# Squares that vanish on the high-spin state: the three half-filled orbitals of CoCl⁺, taken as a quartet

CoCl⁺. It lies along z. Bond lengths in Å: Co–Cl 2.04. We keep 3 electrons in 3 localized ROHF/def2-SVP orbitals of the quartet, and freeze the other 40. Half filled in the mean field: 1 = d′′(Co), 2 = d′′′(Co), 3 = dz²(Co).

H = Σ h_pq E_pq + ½ Σ (pq|rs) (E_pq E_rs − δ_qr E_ps), where E_pq = a†_p↑ a_q↑ + a†_p↓ a_q↓. It is defined by these rounded integrals, in millihartree, with h_pq = h_qp and (pq|rs) = (qp|rs) = (rs|pq). Any others are zero.
h11 = −2772, h22 = −2772, h33 = −2727
(11|11) = 983, (11|22) = 902, (11|33) = 886, (22|22) = 983, (22|33) = 886, (33|33) = 934
(12|12) = 40, (13|13) = 36, (23|23) = 36

Proved bounds are rounded outwards. Means, estimates and other approximate numbers below are rounded one at a time, so a list of them can miss its exact total in the last digit, and one that shows as zero may just be small.

The determinant |↑↑↑⟩, with every spin up, is the only one with its spin, so it is an exact eigenstate. Its energy is E₀ = −2772 − 2772 − 2727 + 902 + 886 + 886 − 40 − 36 − 36 = −5709. Is it the lowest state of 3 electrons, and by how much? The aim is to decide that by writing H − E₀ as a sum of squares |A|² = A†A with nothing left over.

Diagonalizing in floating point finds no lower state, so try to prove that there is none.

## Which squares can appear

The squares must add up to zero in this state, so each A must annihilate it. Write E12 for E_pq with p = 1 and q = 2, n1 = E11 and T12 = E12 + E21. The state has no singlet pair to remove and no room to add one, so P_pp = a_p↓ a_p↑ and P_pq = a_q↓ a_p↑ + a_p↓ a_q↑ annihilate it, and so do their adjoints. No electron can move either, so E_pq − δ_pq annihilates it too. Operators that remove a triplet pair don't, so the repulsion of triplet pairs has to be disposed of in some other way. Between the pairs pq and rs it is (pr|qs) − (ps|qr), with the lower triangle
12: 862
13: 0, 850
23: 0, 0, 850

## Cancelling the triplet repulsion

Each electron has two partners, so for any symmetric matrix λ we may subtract λ(1) + λ(2) from the repulsion of every pair if we add 2 λ to h. With three orbitals, λ has just as many elements as the triplet matrix, and cancels it exactly. The diagonal needs λ_pp + λ_qq = (pp|qq) − (pq|pq), and the rest λ_pq = (pq|rr) − (pr|rq), where r is the third orbital:
λ11 = 431, λ22 = 431, λ33 = 419

What remains is H − E₀ = Σ M_xy P_x†P_y + f. Between the pairs pq and rs, M is half of (pr|qs) + (ps|qr) for the shifted repulsion:
P11: 121
P22: 40, 121
P33: 36, 36, 96
P12: 0, 0, 0, 40
P13: 0, 0, 0, 0, 36
P23: 0, 0, 0, 0, 0, 36
The one-electron part f vanishes in the high-spin state. With its highest level taken as zero, it is
f = 42 − 21 n1 − 21 n2

## Paying for the one-electron part

Let N_s = Σ |P_pp|² + ½ Σ_{p<q} |P_pq|² count the singlet pairs. It equals (3.75 − S(S + 1))/2 for total spin S, and so does the same sum for the adjoints. Call the margin of a matrix the largest γ for which its quadratic form is still a sum of squares after subtracting γ N_s. It is the lowest eigenvalue between normalized pairs, which we round down and check exactly. M has the margin 68, but f favours pairing the electrons in its lowest eigenvectors, and has to be paid for first.

The squares of the adjoints supply one-electron terms. For different p, q and r,
P_pp P_pp† − P_pp† P_pp = 1 − n_p
P_pq P_pq† − P_pq† P_pq = 2 − n_p − n_q
P_pq P_pp† − P_pp† P_pq = −E_pq
P_rq P_rp† − P_rp† P_rq = −E_pq
So look for a symmetric Q with Σ Q_xy (P_y P_x† − P_x† P_y) = f, up to a multiple of the fixed number of electrons. Then what remains is Σ Q_xy P_y P_x† + Σ (M − Q)_xy P_x†P_y. The simplest solution pays for each level with its own P_pp, and for each hop with the P_pp of the lower of its two orbitals:
Q(P11, P11) = 21, Q(P22, P22) = 21
Q has the margin 0 and M − Q has 60, so H − E₀ ≥ 60 N_s.

There are more unknowns than equations, so the other pairs can share the load. A numerical search for the largest total margin reaches about 68.1 (computed, not proved), and its rounded Q is
Q(P11, P11) = 27, Q(P22, P22) = 27, Q(P33, P33) = 12, Q(P12, P12) = 6, Q(P11, P22) = 14, Q(P11, P33) = 15, Q(P22, P33) = 15
Q has the margin 0 and M − Q has 67.2, so H − E₀ ≥ 67.2 N_s.

## Result

So it is proved that the multiplet with S = 3/2 is the only ground state of this Hamiltonian, as Hund's first rule would suggest, with the energy −5709 exactly, and that every other spin lies above it by at least the amount in the table. Only these orbitals take part, and they were optimized for one spin, so this doesn't settle the molecule's own spin.
The last column comes from diagonalizing in floating point, and isn't part of the proof.

| S | N_s | lower bound on its energy minus E₀ | computed |
| --- | --- | --- | --- |
| 1/2 | 1.5 | 100.8 | 108.0 |

# The same method for the three half-filled orbitals of CoCl⁺ with its Co–Cl bond stretched to 2.60 Å, taken as a quartet

CoCl⁺, with its Co–Cl bond stretched from 2.04 to 2.60 Å. It lies along z. We keep 3 electrons in 3 localized ROHF/def2-SVP orbitals of the quartet, and freeze the other 40. Half filled in the mean field: 1 = d′′(Co), 2 = d′′′(Co), 3 = dz²(Co).

H = Σ h_pq E_pq + ½ Σ (pq|rs) (E_pq E_rs − δ_qr E_ps), where E_pq = a†_p↑ a_q↑ + a†_p↓ a_q↓. It is defined by these rounded integrals, in millihartree, with h_pq = h_qp and (pq|rs) = (qp|rs) = (rs|pq). Any others are zero.
h11 = −2844, h22 = −2844, h33 = −2831
(11|11) = 995, (11|22) = 915, (11|33) = 912, (22|22) = 995, (22|33) = 912, (33|33) = 980
(12|12) = 40, (13|13) = 38, (23|23) = 38

The determinant |↑↑↑⟩, with every spin up, is the only one with its spin, so it is an exact eigenstate. Its energy is E₀ = −2844 − 2844 − 2831 + 915 + 912 + 912 − 40 − 38 − 38 = −5896. Is it the lowest state of 3 electrons, and by how much? The aim is to decide that by writing H − E₀ as a sum of squares |A|² = A†A with nothing left over.

Diagonalizing in floating point finds no lower state, so try to prove that there is none.

## Which squares can appear

The state has no singlet pair to remove and no room to add one, so P_pp = a_p↓ a_p↑ and P_pq = a_q↓ a_p↑ + a_p↓ a_q↑ annihilate it, and so do their adjoints. Operators that remove a triplet pair don't, so the repulsion of triplet pairs has to be disposed of in some other way. Between the pairs pq and rs it is (pr|qs) − (ps|qr), with the lower triangle
12: 875
13: 0, 874
23: 0, 0, 874

## Cancelling the triplet repulsion

Each electron has two partners, so for any symmetric matrix λ we may subtract λ(1) + λ(2) from the repulsion of every pair if we add 2 λ to h. The diagonal needs λ_pp + λ_qq = (pp|qq) − (pq|pq), and the rest λ_pq = (pq|rr) − (pr|rq), where r is the third orbital:
λ11 = 437.5, λ22 = 437.5, λ33 = 436.5

What remains is H − E₀ = Σ M_xy P_x†P_y + f. Between the pairs pq and rs, M is half of (pr|qs) + (ps|qr) for the shifted repulsion:
P11: 120
P22: 40, 120
P33: 38, 38, 107
P12: 0, 0, 0, 40
P13: 0, 0, 0, 0, 38
P23: 0, 0, 0, 0, 0, 38
The one-electron part f vanishes in the high-spin state. With its highest level taken as zero, it is
f = 22 − 11 n1 − 11 n2

## Paying for the one-electron part

Let N_s = Σ |P_pp|² + ½ Σ_{p<q} |P_pq|² count the singlet pairs. It equals (3.75 − S(S + 1))/2 for total spin S, and so does the same sum for the adjoints. M has the margin 73.5, but f favours pairing the electrons in its lowest eigenvectors, and has to be paid for first.

The simplest solution pays for each level with its own P_pp, and for each hop with the P_pp of the lower of its two orbitals:
Q(P11, P11) = 11, Q(P22, P22) = 11
Q has the margin 0 and M − Q has 69, so H − E₀ ≥ 69 N_s.

A numerical search for the largest total margin reaches about 73.6 (computed, not proved), and its rounded Q is
Q(P11, P11) = 19, Q(P22, P22) = 19, Q(P33, P33) = 11, Q(P12, P12) = 3, Q(P11, P22) = 12, Q(P11, P33) = 13, Q(P22, P33) = 13
Q has the margin 0 and M − Q has 73, so H − E₀ ≥ 73 N_s.

## Result

So it is proved that the multiplet with S = 3/2 is the only ground state of this Hamiltonian, as Hund's first rule would suggest, with the energy −5896 exactly, and that every other spin lies above it by at least the amount in the table. Only these orbitals take part, and they were optimized for one spin, so this doesn't settle the molecule's own spin.
The last column comes from diagonalizing in floating point, and isn't part of the proof.

| S | N_s | lower bound on its energy minus E₀ | computed |
| --- | --- | --- | --- |
| 1/2 | 1.5 | 109.5 | 114.0 |

# The same method for the three half-filled orbitals of CoCl⁺ with its Co–Cl bond stretched to 4.15 Å, taken as a quartet

CoCl⁺, with its Co–Cl bond stretched from 2.04 to 4.15 Å. It lies along z. We keep 3 electrons in 3 localized ROHF/def2-SVP orbitals of the quartet, and freeze the other 40. Half filled in the mean field: 1 = d′′(Co), 2 = d′′′(Co), 3 = dz²(Co).

H = Σ h_pq E_pq + ½ Σ (pq|rs) (E_pq E_rs − δ_qr E_ps), where E_pq = a†_p↑ a_q↑ + a†_p↓ a_q↓. It is defined by these rounded integrals, in millihartree, with h_pq = h_qp and (pq|rs) = (qp|rs) = (rs|pq). Any others are zero.
h11 = −2839, h22 = −2839, h33 = −2840
(11|11) = 996, (11|22) = 918, (11|33) = 919, (22|22) = 996, (22|33) = 919, (33|33) = 996
(12|12) = 39, (13|13) = 39, (23|23) = 39

The determinant |↑↑↑⟩, with every spin up, is the only one with its spin, so it is an exact eigenstate. Its energy is E₀ = −2839 − 2839 − 2840 + 918 + 919 + 919 − 39 − 39 − 39 = −5879. Is it the lowest state of 3 electrons, and by how much? The aim is to decide that by writing H − E₀ as a sum of squares |A|² = A†A with nothing left over.

Diagonalizing in floating point finds no lower state, so try to prove that there is none.

## Which squares can appear

The state has no singlet pair to remove and no room to add one, so P_pp = a_p↓ a_p↑ and P_pq = a_q↓ a_p↑ + a_p↓ a_q↑ annihilate it, and so do their adjoints. Operators that remove a triplet pair don't, so the repulsion of triplet pairs has to be disposed of in some other way. Between the pairs pq and rs it is (pr|qs) − (ps|qr), with the lower triangle
12: 879
13: 0, 880
23: 0, 0, 880

## Cancelling the triplet repulsion

Each electron has two partners, so for any symmetric matrix λ we may subtract λ(1) + λ(2) from the repulsion of every pair if we add 2 λ to h. The diagonal needs λ_pp + λ_qq = (pp|qq) − (pq|pq), and the rest λ_pq = (pq|rr) − (pr|rq), where r is the third orbital:
λ11 = 439.5, λ22 = 439.5, λ33 = 440.5

What remains is H − E₀ = Σ M_xy P_x†P_y + f. Between the pairs pq and rs, M is half of (pr|qs) + (ps|qr) for the shifted repulsion:
P11: 117
P22: 39, 117
P33: 39, 39, 115
P12: 0, 0, 0, 39
P13: 0, 0, 0, 0, 39
P23: 0, 0, 0, 0, 0, 39
The one-electron part f vanishes in the high-spin state. With its highest level taken as zero, it is
f = 2 − n1 − n2

## Paying for the one-electron part

Let N_s = Σ |P_pp|² + ½ Σ_{p<q} |P_pq|² count the singlet pairs. It equals (3.75 − S(S + 1))/2 for total spin S, and so does the same sum for the adjoints. M has the margin 76.6, but f favours pairing the electrons in its lowest eigenvectors, and has to be paid for first.

The simplest solution pays for each level with its own P_pp, and for each hop with the P_pp of the lower of its two orbitals:
Q(P11, P11) = 1, Q(P22, P22) = 1
Q has the margin 0 and M − Q has 76.3, so H − E₀ ≥ 76.3 N_s.

A numerical search for the largest total margin reaches about 76.7 (computed, not proved), and its rounded Q gains nothing over the simplest solution, so we keep the simplest one.

## Result

So it is proved that the multiplet with S = 3/2 is the only ground state of this Hamiltonian, as Hund's first rule would suggest, with the energy −5879 exactly, and that every other spin lies above it by at least the amount in the table. Only these orbitals take part, and they were optimized for one spin, so this doesn't settle the molecule's own spin.
The last column comes from diagonalizing in floating point, and isn't part of the proof.

| S | N_s | lower bound on its energy minus E₀ | computed |
| --- | --- | --- | --- |
| 1/2 | 1.5 | 114.45 | 116.0 |

# The same method for one C–H σ bond and one unpaired electron of H₃C···H···AlH₂ with H1 1.12 Å from C and 2.25 Å from Al

The reacting complex H₃C···H···AlH₂, with H1 1.12 Å from C and 2.25 Å from Al, in a straight line. We keep 3 electrons in 3 atom-centred combinations of ROHF/6-31G orbitals of the doublet, and freeze the other 22. They are 1 = s(H1), 2 = sp(C→H1), 3 = sp(Al).

H = Σ h_pq E_pq + ½ Σ (pq|rs) (E_pq E_rs − δ_qr E_ps), where E_pq = a†_p↑ a_q↑ + a†_p↓ a_q↓. It is defined by these rounded integrals, in units of 10 millihartree, with h_pq = h_qp and (pq|rs) = (qp|rs) = (rs|pq). Any others are zero.
h11 = −116, h22 = −112, h33 = −76, h12 = −43, h13 = −16, h23 = 3
(11|11) = 88, (11|22) = 49, (11|33) = 30, (22|22) = 76, (22|33) = 20, (33|33) = 37
(12|12) = 1, (13|13) = 1
(11|12) = 2, (11|13) = −1, (22|13) = −1, (33|13) = 1

The determinant |↑↑↑⟩, with every spin up, is the only one with its spin, so it is an exact eigenstate. Its energy is E₀ = −116 − 112 − 76 + 49 + 30 + 20 − 1 − 1 = −207. Is it the lowest state of 3 electrons, and by how much? The aim is to decide that by writing H − E₀ as a sum of squares |A|² = A†A with nothing left over.

Let E be the lowest energy. Diagonalizing in floating point puts it below E₀, so first prove that.

## A trial state

H is small enough to diagonalize numerically, so we use the ground state and its energy to choose a short trial state, allowing up to seven configurations and 26 determinants in all. For an upper bound, mix these configurations, where |02↑⟩ means a†_2↑ a†_2↓ a†_3↑ acting on the vacuum, and so on:
φ1 = |↑↓↑⟩ − |↓↑↑⟩
φ2 = |02↑⟩
φ3 = |20↑⟩
φ4 = |↑20⟩
φ5 = |2↑0⟩
The determinant |↑↓↑⟩ has the energy −116 − 112 − 76 + 49 + 30 + 20 − 1 = −206. By the Slater–Condon rules, the lower triangle of ⟨φi|H + 206|φj⟩ is
φ1: 3
φ2: −86, 22
φ3: −82, 1, 45
φ4: −3, −18, 0, 39
φ5: 18, 0, 3, 41, 47
Take ψ = 10 φ1 + 10 φ2 + 7 φ3 + 3 φ4 − 3 φ5. Then ⟨ψ|H + 206|ψ⟩ = −26265 and ⟨ψ|ψ⟩ = 367, so E ≤ −206 − 26265/367 ≤ −277.56.

That is at least 70.56 below E₀, so the high-spin state isn't the ground state, and something must be left over. The same squares will then bound how much lower the other spins can be.

## Which squares can appear

The state has no singlet pair to remove and no room to add one, so P_pp = a_p↓ a_p↑ and P_pq = a_q↓ a_p↑ + a_p↓ a_q↑ annihilate it, and so do their adjoints. Operators that remove a triplet pair don't, so the repulsion of triplet pairs has to be disposed of in some other way. Between the pairs pq and rs it is (pr|qs) − (ps|qr), with the lower triangle
12: 48
13: 0, 29
23: 1, 0, 20

## Cancelling the triplet repulsion

Each electron has two partners, so for any symmetric matrix λ we may subtract λ(1) + λ(2) from the repulsion of every pair if we add 2 λ to h. The diagonal needs λ_pp + λ_qq = (pp|qq) − (pq|pq), and the rest λ_pq = (pq|rr) − (pr|rq), where r is the third orbital:
λ11 = 28.5, λ22 = 19.5, λ33 = 0.5, λ13 = −1

What remains is H − E₀ = Σ M_xy P_x†P_y + f. Between the pairs pq and rs, M is half of (pr|qs) + (ps|qr) for the shifted repulsion:
P11: 31
P22: 1, 37
P33: 1, 0, 36
P12: 2, 0, 0, 1
P13: 0, 0, 2, 0, 1
P23: 0, 0, 0, 0, 0, 0
The one-electron part f vanishes in the high-spin state. With its highest level taken as zero, it is
f = 30 − 14 n2 − 16 n3 − 43 T12 − 18 T13 + 3 T23

## Paying for the one-electron part

Let N_s = Σ |P_pp|² + ½ Σ_{p<q} |P_pq|² count the singlet pairs. It equals (3.75 − S(S + 1))/2 for total spin S, and so does the same sum for the adjoints. M has the margin 0, but f favours pairing the electrons in its lowest eigenvectors, and has to be paid for first.

The simplest solution pays for each level with its own P_pp, and for each hop with the P_pp of the lower of its two orbitals:
Q(P22, P22) = 14, Q(P33, P33) = 16, Q(P22, P12) = 43, Q(P33, P13) = 18, Q(P33, P23) = −3
Q has the margin −54.22 and M − Q has −49.31, so H − E₀ ≥ −103.53 N_s.

A numerical search for the largest total margin reaches about −48.40 (computed, not proved), and its rounded Q is
Q(P11, P11) = 18.1, Q(P22, P22) = 33, Q(P33, P33) = 35.7, Q(P12, P12) = 12.6, Q(P13, P13) = 11.9, Q(P23, P23) = 11, Q(P11, P22) = 17.6, Q(P11, P33) = 0.6, Q(P11, P12) = 13.9, Q(P11, P13) = 5.8, Q(P11, P23) = 6.3, Q(P22, P12) = 19, Q(P22, P13) = −4.7, Q(P22, P23) = −5.7, Q(P33, P12) = −1.1, Q(P33, P13) = 11.5, Q(P33, P23) = 2.2, Q(P12, P13) = 0.5, Q(P12, P23) = 0.7, Q(P13, P23) = 10.1
Q has the margin −0.07 and M − Q has −48.49, so H − E₀ ≥ −48.56 N_s.

## Result

So it is proved that the ground state of this Hamiltonian lies between 70.56 and 72.84 below the high-spin state, and that each spin obeys the bound in the table.
The last column comes from diagonalizing in floating point, and isn't part of the proof.

| S | N_s | lower bound on its energy minus E₀ | computed |
| --- | --- | --- | --- |
| 1/2 | 1.5 | −72.84 | −72.10 |

# The same method for 3 electrons in 3 orbitals of H₃C···H···AlH₂ with H1 1.48 Å from C and 1.67 Å from Al

The reacting complex H₃C···H···AlH₂, with H1 1.48 Å from C and 1.67 Å from Al, in a straight line. We keep 3 electrons in 3 atom-centred combinations of ROHF/6-31G orbitals of the doublet, and freeze the other 22. They are 1 = s(H1), 2 = sp(C), 3 = sp(Al).

H = Σ h_pq E_pq + ½ Σ (pq|rs) (E_pq E_rs − δ_qr E_ps), where E_pq = a†_p↑ a_q↑ + a†_p↓ a_q↓. It is defined by these rounded integrals, in units of 10 millihartree, with h_pq = h_qp and (pq|rs) = (qp|rs) = (rs|pq). Any others are zero.
h11 = −122, h22 = −103, h33 = −77, h12 = −23, h13 = −27, h23 = 1
(11|11) = 87, (11|22) = 40, (11|33) = 36, (22|22) = 64, (22|33) = 21, (33|33) = 38
(12|12) = 1, (13|13) = 1
(22|23) = 2, (33|13) = 2

The determinant |↑↑↑⟩, with every spin up, is the only one with its spin, so it is an exact eigenstate. Its energy is E₀ = −122 − 103 − 77 + 40 + 36 + 21 − 1 − 1 = −207. Is it the lowest state of 3 electrons, and by how much? The aim is to decide that by writing H − E₀ as a sum of squares |A|² = A†A with nothing left over.

Let E be the lowest energy. Diagonalizing in floating point puts it below E₀, so first prove that.

## A trial state

H is small enough to diagonalize numerically, so we use the ground state and its energy to choose a short trial state, allowing up to seven configurations and 26 determinants in all. For an upper bound, mix these configurations, where |2↑0⟩ means a†_1↑ a†_1↓ a†_2↑ acting on the vacuum, and so on:
φ1 = |↑↑↓⟩ + |↑↓↑⟩ − 2|↓↑↑⟩
φ2 = |2↑0⟩
φ3 = |0↑2⟩
φ4 = |02↑⟩
φ5 = |20↑⟩
φ6 = |↑20⟩
φ7 = |↑02⟩
The determinant |↑↑↓⟩ has the energy −122 − 103 − 77 + 40 + 36 + 21 − 1 = −206. By the Slater–Condon rules, the lower triangle of ⟨φi|H + 206|φj⟩ is
φ1: 12
φ2: 81, 25
φ3: 75, 1, 29
φ4: −69, 0, −3, 29
φ5: −69, 1, 0, 1, 43
φ6: 0, 23, 0, −27, 0, 21
φ7: 0, 0, −23, 0, 25, 0, 39
Take ψ = 8 φ1 − 10 φ2 − 8 φ3 + 8 φ4 + 7 φ5 + 6 φ6 − 4 φ7. Then ⟨ψ|H + 206|ψ⟩ = −36361 and ⟨ψ|ψ⟩ = 713, so E ≤ −206 − 36361/713 ≤ −256.99.

That is at least 49.99 below E₀, so the high-spin state isn't the ground state, and something must be left over.

## Which squares can appear

The state has no singlet pair to remove and no room to add one, so P_pp = a_p↓ a_p↑ and P_pq = a_q↓ a_p↑ + a_p↓ a_q↑ annihilate it, and so do their adjoints. Operators that remove a triplet pair don't, so the repulsion of triplet pairs has to be disposed of in some other way. Between the pairs pq and rs it is (pr|qs) − (ps|qr), with the lower triangle
12: 39
13: 0, 35
23: 0, 0, 21

## Cancelling the triplet repulsion

Each electron has two partners, so for any symmetric matrix λ we may subtract λ(1) + λ(2) from the repulsion of every pair if we add 2 λ to h. The diagonal needs λ_pp + λ_qq = (pp|qq) − (pq|pq), and the rest λ_pq = (pq|rr) − (pr|rq), where r is the third orbital:
λ11 = 26.5, λ22 = 12.5, λ33 = 8.5

What remains is H − E₀ = Σ M_xy P_x†P_y + f. Between the pairs pq and rs, M is half of (pr|qs) + (ps|qr) for the shifted repulsion:
P11: 34
P22: 1, 39
P33: 1, 0, 21
P12: 0, 0, 0, 1
P13: 0, 0, 2, 0, 1
P23: 0, 2, 0, 0, 0, 0
The one-electron part f vanishes in the high-spin state. With its highest level taken as zero, it is
f = 27 − 9 n1 − 18 n2 − 23 T12 − 27 T13 + T23

## Paying for the one-electron part

Let N_s = Σ |P_pp|² + ½ Σ_{p<q} |P_pq|² count the singlet pairs. It equals (3.75 − S(S + 1))/2 for total spin S, and so does the same sum for the adjoints. M has the margin −0.21, but f favours pairing the electrons in its lowest eigenvectors, and has to be paid for first.

The simplest solution pays for each level with its own P_pp, and for each hop with the P_pp of the lower of its two orbitals:
Q(P11, P11) = 9, Q(P22, P22) = 18, Q(P11, P13) = 27, Q(P22, P12) = 23, Q(P22, P23) = −1
Q has the margin −33.95 and M − Q has −26.59, so H − E₀ ≥ −60.54 N_s.

A numerical search for the largest total margin reaches about −33.74 (computed, not proved), and its rounded Q is
Q(P11, P11) = 24.5, Q(P22, P22) = 40.3, Q(P33, P33) = 21.7, Q(P12, P12) = 8.8, Q(P13, P13) = 9.4, Q(P23, P23) = 2.6, Q(P11, P33) = 7.2, Q(P11, P12) = 7.8, Q(P11, P13) = 11.2, Q(P11, P23) = 6.6, Q(P22, P33) = −1.2, Q(P22, P12) = 14, Q(P22, P13) = −3.7, Q(P22, P23) = 1.1, Q(P33, P12) = −3.5, Q(P33, P13) = 12.2, Q(P33, P23) = −2, Q(P12, P13) = −0.1, Q(P12, P23) = 3.6, Q(P13, P23) = 1.2
Q has the margin −0.09 and M − Q has −33.74, so H − E₀ ≥ −33.83 N_s.

## Result

So it is proved that the ground state of this Hamiltonian lies between 49.99 and 50.75 below the high-spin state, and that each spin obeys the bound in the table.
The last column comes from diagonalizing in floating point, and isn't part of the proof.

| S | N_s | lower bound on its energy minus E₀ | computed |
| --- | --- | --- | --- |
| 1/2 | 1.5 | −50.745 | −50.24 |

# The same method for one Al–H σ bond and one unpaired electron of H₃C···H···AlH₂ with H1 2.37 Å from C and 1.56 Å from Al

The reacting complex H₃C···H···AlH₂, with H1 2.37 Å from C and 1.56 Å from Al, in a straight line. We keep 3 electrons in 3 atom-centred combinations of ROHF/6-31G orbitals of the doublet, and freeze the other 22. They are 1 = s(H1), 2 = sp(Al→H1), 3 = sp(C).

H = Σ h_pq E_pq + ½ Σ (pq|rs) (E_pq E_rs − δ_qr E_ps), where E_pq = a†_p↑ a_q↑ + a†_p↓ a_q↓. It is defined by these rounded integrals, in units of 10 millihartree, with h_pq = h_qp and (pq|rs) = (qp|rs) = (rs|pq). Any others are zero.
h11 = −112, h22 = −72, h33 = −87, h12 = −30, h13 = −5
(11|11) = 81, (11|22) = 36, (11|33) = 26, (22|22) = 38, (22|33) = 17, (33|33) = 60
(12|12) = 1
(11|12) = 1, (11|13) = −1, (22|12) = 2, (22|23) = −1, (33|12) = 1, (33|23) = 1

The determinant |↑↑↑⟩, with every spin up, is the only one with its spin, so it is an exact eigenstate. Its energy is E₀ = −112 − 72 − 87 + 36 + 26 + 17 − 1 = −193. Is it the lowest state of 3 electrons, and by how much? The aim is to decide that by writing H − E₀ as a sum of squares |A|² = A†A with nothing left over.

Let E be the lowest energy. Diagonalizing in floating point puts it below E₀, so first prove that.

## A trial state

H is small enough to diagonalize numerically, so we use the ground state and its energy to choose a short trial state, allowing up to seven configurations and 26 determinants in all. For an upper bound, mix these configurations, where |20↑⟩ means a†_1↑ a†_1↓ a†_3↑ acting on the vacuum, and so on:
φ1 = |↑↓↑⟩ − |↓↑↑⟩
φ2 = |20↑⟩
φ3 = |02↑⟩
The determinant |↑↓↑⟩ has the energy −112 − 72 − 87 + 36 + 26 + 17 = −192. By the Slater–Condon rules, the lower triangle of ⟨φi|H + 192|φj⟩ is
φ1: 2
φ2: −56, 14
φ3: −54, 1, 33
Take ψ = 10 φ1 + 10 φ2 + 7 φ3. Then ⟨ψ|H + 192|ψ⟩ = −15403 and ⟨ψ|ψ⟩ = 349, so E ≤ −192 − 15403/349 ≤ −236.13.

That is at least 43.13 below E₀, so the high-spin state isn't the ground state, and something must be left over.

## Which squares can appear

The state has no singlet pair to remove and no room to add one, so P_pp = a_p↓ a_p↑ and P_pq = a_q↓ a_p↑ + a_p↓ a_q↑ annihilate it, and so do their adjoints. Operators that remove a triplet pair don't, so the repulsion of triplet pairs has to be disposed of in some other way. Between the pairs pq and rs it is (pr|qs) − (ps|qr), with the lower triangle
12: 35
13: 0, 26
23: 0, 1, 17

## Cancelling the triplet repulsion

Each electron has two partners, so for any symmetric matrix λ we may subtract λ(1) + λ(2) from the repulsion of every pair if we add 2 λ to h. The diagonal needs λ_pp + λ_qq = (pp|qq) − (pq|pq), and the rest λ_pq = (pq|rr) − (pr|rq), where r is the third orbital:
λ11 = 22, λ22 = 13, λ33 = 4, λ12 = 1

What remains is H − E₀ = Σ M_xy P_x†P_y + f. Between the pairs pq and rs, M is half of (pr|qs) + (ps|qr) for the shifted repulsion:
P11: 37
P22: 1, 12
P33: 0, 0, 52
P12: 0, 1, 0, 1
P13: −1, 0, 0, 0, 0
P23: 0, −1, 1, 0, 0, 0
The one-electron part f vanishes in the high-spin state. With its highest level taken as zero, it is
f = 55 − 22 n1 − 33 n3 − 28 T12 − 5 T13

## Paying for the one-electron part

Let N_s = Σ |P_pp|² + ½ Σ_{p<q} |P_pq|² count the singlet pairs. It equals (3.75 − S(S + 1))/2 for total spin S, and so does the same sum for the adjoints. M has the margin −0.22, but f favours pairing the electrons in its lowest eigenvectors, and has to be paid for first.

The simplest solution pays for each level with its own P_pp, and for each hop with the P_pp of the lower of its two orbitals:
Q(P11, P11) = 22, Q(P33, P33) = 33, Q(P11, P12) = 28, Q(P33, P13) = 5
Q has the margin −30.1 and M − Q has −31.73, so H − E₀ ≥ −61.83 N_s.

A numerical search for the largest total margin reaches about −29.39 (computed, not proved), and its rounded Q is
Q(P11, P11) = 26.4, Q(P22, P22) = 6.4, Q(P33, P33) = 38.8, Q(P12, P12) = 7.6, Q(P13, P13) = 8.2, Q(P23, P23) = 6.2, Q(P11, P22) = 12.7, Q(P11, P12) = 14.1, Q(P11, P13) = 0.7, Q(P11, P23) = 0.5, Q(P22, P33) = −0.2, Q(P22, P12) = 6.9, Q(P22, P13) = −1.1, Q(P22, P23) = −1.1, Q(P33, P12) = −0.2, Q(P33, P13) = 4.6, Q(P33, P23) = 1.4, Q(P12, P13) = −0.3, Q(P12, P23) = −0.3, Q(P13, P23) = 7
Q has the margin −0.05 and M − Q has −29.48, so H − E₀ ≥ −29.53 N_s.

## Result

So it is proved that the ground state of this Hamiltonian lies between 43.13 and 44.3 below the high-spin state, and that each spin obeys the bound in the table.
The last column comes from diagonalizing in floating point, and isn't part of the proof.

| S | N_s | lower bound on its energy minus E₀ | computed |
| --- | --- | --- | --- |
| 1/2 | 1.5 | −44.295 | −43.68 |